Two-electron density-matrix bounds for HNOH with N–O at 1.9 Å, (7e, 6o)

The model geometry is planar Cs, with these bond lengths in Å: N–O 1.34; N–H1 1.03; O–H2 0.97. Angles: H1–N–O 101°, H2–O–N 105°. Dihedral: H1–N–O–H2 180°. From there N–O is set to 1.9 Å, the pieces moving rigidly. H is the Coulomb Hamiltonian of 7 electrons in the 6 natural orbitals of a ²A″ CASSCF/cc-pVDZ solution, with 5 inner orbitals (5 a′) kept full. This finite model is defined by its integrals in double precision, and its lower bounds say nothing about the continuum.

Orbitals (Cs labels; main atomic weights):
1 (a″): O 2pπ
2 (a′): σ(N–H1); N 2p 56%, H1 1s 37%
3 (a′): σ(N–O); O 2p 56%, N 2p 44%
4 (a″): N 2pπ
5 (a′): σ*(N–O); N 2p 54%, O 2p 41%
6 (a′): σ*(N–H1); H1 1s 58%, N 2p 28%

The determinant Φ with occupations |222100⟩ and unpaired spins up lies at −130.2851 hartree. E is H's lowest doublet eigenvalue, in millihartree (mEh) from there, and −E will be called the correlation energy. How closely does each positivity condition bound E, and what does it forbid?

Energy bounds are rounded outwards (lower ones down, upper ones up). The gaps and percentages that follow come from the printed numbers, and are rounded down where marked ≥.

⟨H⟩ is linear in the one- and two-electron density matrices (the moments), so its minimum under conditions that every state obeys is a lower bound, here certified in interval arithmetic. The minimizing moments are called the optimum. With annihilators a, occupations n = a†a and their total N, ⟨B†B⟩ ≥ 0 for any linear combination B of monomials aa (D), a†a† (Q) or a†a (G). For aaa (T1) or a†aa (T2), the three-electron terms cancel in ⟨B†B + BB†⟩ ≥ 0. With S_z = S = 1/2, the sum rules are ⟨X(N↑ − 4)⟩ = ⟨X(N↓ − 3)⟩ = ⟨XS₊⟩ = 0 for X = 1 or a†a. They fix 6 ↑↑, 12 ↑↓ and 3 ↓↓ electron pairs, and 1, 6 and 3 hole pairs. The 500 distinct moments fill blocks of these sizes.
operators | A′ | A″
D, Q, ΔS_z = 0 | 20 | 16
D, Q, ΔS_z = ±1 | 7 | 8
G, ΔS_z = 0 | 40 | 32
G, ΔS_z = ±1 | 20 | 16
T1, ΔS_z = ±1/2 | 44 | 46
T1, ΔS_z = ±3/2 | 8 | 12
T2, ΔS_z = ±1/2 | 156 | 150
T2, ΔS_z = ±3/2 | 44 | 46

H couples Φ by V = 226 mEh to a function with occupations |220120⟩ that lies Δ = 542 above it, so those two alone reach about Δ/2 − √(V² + Δ²/4) = −82. Full CI (102 ²A″ functions) gives a state Ψ with the leading weights |222100⟩ 0.844, |220120⟩ 0.102, |221110⟩ 0.026, |121210⟩ 0.0094, |202102⟩ 0.0086, |120220⟩ 0.0029 and occupations 1.986, 1.974, 1.750, 1.013, 0.252, 0.025. Ψ proves E ≤ −117.6320 and is numerically exact, so a lower bound's gap to that is its own slack. Among cheaper upper bounds, CISD (43 functions) gives −110.8, CISDT (84 functions) gives −114.3 and CISDTQ (101 functions) gives −117.523, with excitations counted by orbital occupations.

In the ladder, Pauli caps each spin orbital at one electron. An eigenvalue is the least value of a condition's mean square over B with coefficients of norm 1, and the last column has those below −10⁻⁵ of the next two conditions, at each optimum.
conditions | E ≥ | gap | gap over −E | seconds | eigenvalues
D | −4326 | 4208.368 | 3578% | 0.3 | Q −2.5, G −8.9
D+Pauli | −3626 | 3508.368 | 2982% | 0.2 | Q −1.0, G −4.5
DQ | −370 | 252.368 | 215% | 0.3 | G −0.76, T1 −0.38
DG | −129.06 | 11.428 | 9.7% | 0.4 | Q −0.089, T1 −0.083
DQG | −121.97 | 4.338 | 3.7% | 0.4 | T1 −0.0057, T2 −0.0086
DQG+T1 | −118.768 | 1.136 | 0.97% | 0.9 | T2 −0.0022
DQG+T2 | −117.7035 | 0.0715 | 0.061% | 3.7 | T1 −0.00001
DQG+T1+T2 | −117.7032 | 0.0712 | 0.061% | 4.3 | –

D alone lets orbital 1 [O 2pπ] hold 3.42 electrons, and Pauli closes 17% of the D gap.

The D+Pauli optimum violates Q, for example on orbitals 2 [σ(N–H1)] and 4 [N 2pπ]. For B = a†₂↑a†₄↑, B†B = (1−n₂↑)(1−n₄↑) = 1 − n₂↑ − n₄↑ + n₂↑n₄↑ has the rounded mean 0.000 in Ψ, but −0.934 in that optimum. In all, Q closes 93% of the D+Pauli gap. Imposing this inequality alone gives E ≥ −3543, or 2.5% of the gain from Q. All of Q on these 2 orbitals gives E ≥ −3133, or 15% of that gain.

The DQ optimum violates G, for example on orbitals 1 [O 2pπ] and 6 [σ*(N–H1)]. For B = a†₁↑a₆↓, B†B = (1−n₁↑)n₆↓ = n₆↓ − n₁↑n₆↓ has the rounded mean 0.000 in Ψ, but −0.063 in that optimum. In all, G closes 98% of the DQ gap. Imposing this inequality alone gains next to nothing. All of G on these 2 orbitals gains next to nothing.

The DG optimum violates Q, for example on orbital 1 [O 2pπ]. For B = a†₁↑a†₁↓, B†B = (1−n₁↑)(1−n₁↓) = 1 − n₁↑ − n₁↓ + n₁↑n₁↓ has the rounded mean 0.000 in Ψ, but −0.025 in that optimum. In all, Q closes 62% of the DG gap. Imposing this inequality alone gives E ≥ −127.19, or 26% of the gain from Q.

The DQG optimum violates T1, for example on orbitals 2 [σ(N–H1)], 3 [σ(N–O)] and 6 [σ*(N–H1)]. For B = a₆↓a₃↑a₂↑ (braces are anticommutators), {B†, B} = n₂↑n₃↑n₆↓ + (1−n₂↑)(1−n₃↑)(1−n₆↓) = 1 − n₂↑ − n₃↑ − n₆↓ + n₂↑n₃↑ + n₂↑n₆↓ + n₃↑n₆↓ has the rounded mean 0.000 in Ψ, but −0.002 in that optimum. In all, T1 closes 74% of the DQG gap. Imposing this inequality alone gives E ≥ −121.92, or 1.6% of the gain from T1. All of T1 on these 3 orbitals gives E ≥ −121.65, or 10% of that gain.

The DQG optimum violates T2, for example on orbitals 2 [σ(N–H1)], 4 [N 2pπ] and 6 [σ*(N–H1)]. Take B₁ = a†₄↓a₆↑a₄↑ and B₂ = a†₆↓a₆↑a₂↑.
rounded mean of | Ψ | DQG
{B₁†, B₁} = n₄↑(1−n₄↓)n₆↑ + (1−n₄↑)n₄↓(1−n₆↑) = n₄↓ − n₄↑n₄↓ + n₄↑n₆↑ − n₄↓n₆↑ | 0.0287 | 0.0250
{B₂†, B₂} = n₂↑n₆↑(1−n₆↓) + (1−n₂↑)(1−n₆↑)n₆↓ | 0.0022 | 0.0002
{B₁†, B₂} = −[n₆↑ + (1−n₆↑)]a†₄↑a†₆↓a₄↓a₂↑ = −a†₄↑a†₆↓a₄↓a₂↑ | 0.0063 | 0.0097
In the last column the cross term's size exceeds the Cauchy–Schwarz limit √(0.0250×0.0002) = 0.0022. For B = B₁ − 2B₂, ⟨B†B + BB†⟩ = 0.0250 + 4×0.0002 − 4×0.0097 = −0.0130, against 0.0123 in Ψ. In all, T2 closes 98% of the DQG gap. Imposing this 2×2 block alone gives E ≥ −121.48, or 11% of the gain from T2. All of T2 on these 3 orbitals gives E ≥ −121.15, or 19% of that gain.

The DQG+T1 optimum violates T2, for example on orbitals 1 [O 2pπ], 2 [σ(N–H1)], 3 [σ(N–O)], 4 [N 2pπ] and 5 [σ*(N–O)]. Take B₁ = a†₅↑a₃↓a₂↓, B₂ = a†₄↑a₂↓a₁↓ and B₃ = a†₃↑a₃↓a₂↓.
rounded mean of | Ψ | DQG+T1
{B₁†, B₁} = n₂↓n₃↓(1−n₅↑) + (1−n₂↓)(1−n₃↓)n₅↑ = n₅↑ + n₂↓n₃↓ − n₂↓n₅↑ − n₃↓n₅↑ | 0.84678 | 0.84542
{B₂†, B₂} = n₁↓n₂↓(1−n₄↑) + (1−n₁↓)(1−n₂↓)n₄↑ | 0.01727 | 0.01692
{B₃†, B₃} = n₂↓(1−n₃↑)n₃↓ + (1−n₂↓)n₃↑(1−n₃↓) | 0.01173 | 0.01172
{B₁†, B₂} = [n₂↓ + (1−n₂↓)]a†₃↓a†₄↑a₅↑a₁↓ = a†₃↓a†₄↑a₅↑a₁↓ | −0.00325 | −0.00368
{B₁†, B₃} = −[n₂↓n₃↓ − (1−n₂↓)(1−n₃↓)]a†₃↑a₅↑ = (1 − n₂↓ − n₃↓)a†₃↑a₅↑ | 0.06638 | 0.06471
{B₂†, B₃} = [n₂↓ + (1−n₂↓)]a†₁↓a†₃↑a₄↑a₃↓ = a†₁↓a†₃↑a₄↑a₃↓ | 0.01002 | 0.01062
For B = B₁ + 8B₂ − 12B₃, the last column gives ⟨B†B + BB†⟩ = 0.84542 + 64×0.01692 + 144×0.01172 − 16×0.00368 − 24×0.06471 − 192×0.01062 = −0.03498, against 0.07222 in Ψ. In all, T2 closes 94% of the DQG+T1 gap. Imposing this 3×3 block alone gives E ≥ −118.766, or 0.2% of the gain from T2. All of T2 on these 5 orbitals gives E ≥ −118.658, or 10% of that gain.

The optima's moments, here and above, are uncertified. In this selection, n with no arrow counts both spins, and S is an orbital's spin.
rounded mean of | Ψ | DQG+T1+T2 | DQG+T1 | DQG | DQ
n₁ | 1.986 | 1.986 | 1.983 | 1.979 | 1.563
n₂ | 1.974 | 1.974 | 1.973 | 1.971 | 1.832
n₃ | 1.750 | 1.750 | 1.752 | 1.748 | 1.586
n₄ | 1.013 | 1.013 | 1.014 | 1.018 | 1.290
n₅ | 0.252 | 0.252 | 0.252 | 0.256 | 0.560
n₆ | 0.025 | 0.026 | 0.026 | 0.029 | 0.169
a†₅↑a†₅↓a₃↓a₃↑ | −0.295 | −0.295 | −0.295 | −0.295 | −0.328
a†₆↑a†₆↓a₂↓a₂↑ | −0.100 | −0.100 | −0.100 | −0.107 | −0.204
a†₅↑a†₅↓a₁↓a₁↑ | −0.018 | −0.018 | −0.021 | −0.020 | 0.005
S₃·S₄ | −0.015 | −0.015 | −0.014 | −0.014 | −0.028
S₄·S₅ | −0.011 | −0.011 | −0.011 | −0.012 | −0.054

So −117.7032 ≤ E ≤ −117.6320. CISD provably holds at least 110.8/121.97 ≥ 90.8% of the correlation energy by DQG, and 110.8/117.7032 ≥ 94.1% by DQG+T1+T2.